The ground-state spin of Fe₈ as a sulfide-bridged doubly bridged double cubane

Sites 1, 2, 7, 8 are Fe²⁺ (s = 2); sites 3, 4, 5, 6 are Fe³⁺ (s = 5/2). H = Σ J Sᵢ·Sⱼ over 14 bonds (model values, cm⁻¹):
J = 250 on 3–6, 4–5
J = 200 on 3–4, 5–6
J = 150 on 1–3, 1–4, 2–3, 2–4, 5–7, 5–8, 6–7, 6–8
J = 100 on 1–2, 7–8
Without diagonalizing, which total spin from 0 to 18 has the least energy E(S)? M is the total Sᶻ.

Bounds are rounded outwards (lower ones down, upper ones up). Differences and the percentage come from the printed bounds.

Lieb–Mattis fails on the loop 1–2–3–1, with its 3 antiferromagnetic bonds. A best collinear state turns 2, 3, 5, 7 down and frustrates 1–4, 2–3, 5–7, 6–8, for an energy −12425 + 2×3000 = −6425 and |M| = 0.

S(A) sums the spins on the sites A, and a ⊗ b → c gives the sizes of two spins and of their sum. In a coupled state Sᵢ acts as gᵢS(A) (projection theorem), with g = 1 at first. Joining A to B adds the energy K times the product S(A)·S(B), where K = Σ J gᵢgⱼ over the bonds between them:
  Align S(3,5) to 5: g = 1/2.
  Align S(4,6) to 5: g = 1/2.
  S₇ with S₈, 2 ⊗ 2 → 0: product (0 − 6 − 6)/2 = −6, K = 100, energy −600.
  S₁ with S₂, 2 ⊗ 2 → 0: product (0 − 6 − 6)/2 = −6, K = 100, energy −600.
  S(3,5) with S(4,6), 5 ⊗ 5 → 0: product (0 − 30 − 30)/2 = −30, K = 2×200×(1/2)×(1/2) + 2×250×(1/2)×(1/2) = 225, energy −6750.
So min E ≤ −2×600 − 6750 = −7950, with S = 0. A matrix-product state certifies E(0) ≤ −7993.1. Any sector with a lower bound above that is out.

Split H − 600M into solvable pieces, whose minima add up to a lower bound. M′ is a piece's own M:
  −50 S₁·S₂ is least at 2 ⊗ 2 → 4: 50×(−4) = −200; likewise S₇·S₈
  200 S₃·S₆ is least at 5/2 ⊗ 5/2 → 0: 200×(−8.75) = −1750; likewise S₄·S₅
  75 S(1,2,3,4)² − 600M′ is least at spin 3: 75×12 − 600×3 = −900; likewise S(5,6,7,8)²
  50 S(3,5)·S(4,6) is least at 5 ⊗ 5 → 0: 50×(−30) = −1500
Bonds in several pieces get their full J: 150 − 50 = 100 on 1–2; 150 + 50 = 200 on 3–4; 200 + 50 = 250 on 3–6 (and bonds equivalent by symmetry). The pieces' fields total 600 on every site. Subtract the squares' s(s+1) terms, 4425. The sum is −2×200 − 2×1750 − 2×900 − 1500 − 4425 = −11625, so at M = S, E(S) ≥ −11625 + 600S. That reaches −7993.1 at S ≈ 6.05, and excludes S ≥ 7.

A moment bound minimizes ⟨H⟩ requiring only ⟨O†O⟩ ≥ 0 for spin polynomials O of a given degree (at degree 3, scalars and vectors on connected sites), and that S² acts as S(S+1) in the moments used. Optimality adds two facts about a sector's lowest state: ⟨[H, Sᵢ·Sⱼ×Sₖ]⟩ = 0, and ⟨[O, [H, O]]⟩ ≥ 0 for O = Σ c Sᵢ·Sⱼ. Certified bounds on E(S) (costs are for S = 0), with a dash where one wasn't run:
S | multiplets | degree 1 (7 moments, <0.1 s) ≥ | degree 2 (67, <0.1 s) ≥ | + optimality (67, 0.1 s) ≥ | + degree 3 (278, 0.7 s) ≥ | trial ≤
0 | 1650 | −9375.1 | −8156.6 | −8103.9 | −7997.4 | −7993.1
1 | 4735 | −9321.5 | −8106.5 | −8057.8 | −7950.5 | −7937.9
2 | 7221 | −9214.3 | −8004.6 | −7960.1 | – | –
3 | 8844 | −9053.6 | −7850.2 | – | – | –
4 | 9500 | −8839.3 | −7641.1 | – | – | –
5 | 9250 | −8571.5 | −7375.5 | – | – | –
6 | 8290 | −8250.1 | −7051.0 | – | – | –
The spins not listed are already excluded.

Degree 1 removes none; degree 2 removes S = 3 to 6; optimality removes S = 2; degree 3 removes S = 1. E(0) is enclosed to 4.3 cm⁻¹ (0.054% of 7993.1). So the ground state has S = 0, as the collinear state suggests. The lowest level of another spin lies between −7960.1 + 7993.1 = 33 and −7937.9 + 7997.4 = 59.5 cm⁻¹ higher.

Uncertified, symmetrized ⟨Sᵢ·Sⱼ⟩ at S = 0 in the last relaxation (trial state in brackets), for one bond of each symmetry class: 3.62 (4.00) on 1–2, −3.66 (−3.80) on 1–3, −1.37 (−1.13) on 3–4, −7.56 (−7.55) on 3–6.